Does a sum of classical squares stay positive?

(a) On the line, with [x, p] = i, let H be the Weyl-ordered operator with the symbol h = (2x² + p² − 1)² + 2x². Prove or refute the claim H ≥ 0, and enclose E₀, the infimum of ⟨H⟩.
(b) As in (a), with h = (2x² + p² − 3)² + 2x².

Bounds are rounded outwards (lower ones down, upper ones up). Gaps and percentages come from the rounded numbers as printed.

(a) Expanded, h = 4x⁴ + 4x²p² + p⁴ − 2x² − 2p² + 1. Weyl ordering turns x²p² into px²p − 1/2. So H = p⁴ + 4px²p − 2p² + 4x⁴ − 2x² − 1.

H is real, so take ψ real. Products are reduced by parts: ∫fψψ′ = −½∫f′ψ², ∫fψ′ψ″ = −½∫f′ψ′² and ∫fψψ″ = ∫(½f″ψ² − fψ′²).

The squares
  ‖ψ″ − 2x²ψ + (3/2)ψ‖² = ⟨p⁴ + 4px²p − 3p² + 4x⁴ − 6x² − 7/4⟩
  ‖ψ′ + 2xψ‖² = ⟨p² + 4x² − 2⟩
add up to ⟨H − 11/4⟩, so E₀ ≥ 11/4 = 2.75.

The state e^(−3x²/4) has ⟨p⁴⟩ = 27/16, ⟨px²p⟩ = 3/4, ⟨p²⟩ = 3/4, ⟨x⁴⟩ = 1/3 and ⟨x²⟩ = 1/3, so E₀ ≤ 27/16 + 3 − 3/2 + 4/3 − 2/3 − 1 = 137/48 < 2.8542.

So 2.7500 ≤ E₀ ≤ 2.8542, a gap of 3.7% of |E₀|. Numerically (uncertified) E₀ ≈ 2.85336. On the same scale the lower bound misses it by 3.6%, and the upper by 0.029%. The claim holds here. It can fail: the symbol x²p² gives px²p − 1/2, whose infimum is −1/4.

(b) Expanded, h = 4x⁴ + 4x²p² + p⁴ − 10x² − 6p² + 9. So H = p⁴ + 4px²p − 6p² + 4x⁴ − 10x² + 7.

The squares
  ‖ψ″ − 2x²ψ + (76/25)ψ‖² = ⟨p⁴ + 4px²p − (152/25)p² + 4x⁴ − (304/25)x² + 3276/625⟩
  (2/25)‖ψ′ + 5xψ‖² = ⟨(2/25)p² + 2x² − 2/5⟩
  (4/25)‖xψ‖² = ⟨(4/25)x²⟩
add up to ⟨H − 1349/625⟩, so E₀ ≥ 1349/625 = 2.1584.

The state e^(−5x²/6) has ⟨p⁴⟩ = 25/12, ⟨px²p⟩ = 3/4, ⟨p²⟩ = 5/6, ⟨x⁴⟩ = 27/100 and ⟨x²⟩ = 3/10, so E₀ ≤ 25/12 + 3 − 5 + 27/25 − 3 + 7 = 1549/300 < 5.1634.

So 2.1584 ≤ E₀ ≤ 5.1634, a gap of 58% of |E₀|. Numerically (uncertified) E₀ ≈ 5.16260. On the same scale the lower bound misses it by 58%, and the upper by 0.015%. The claim holds here.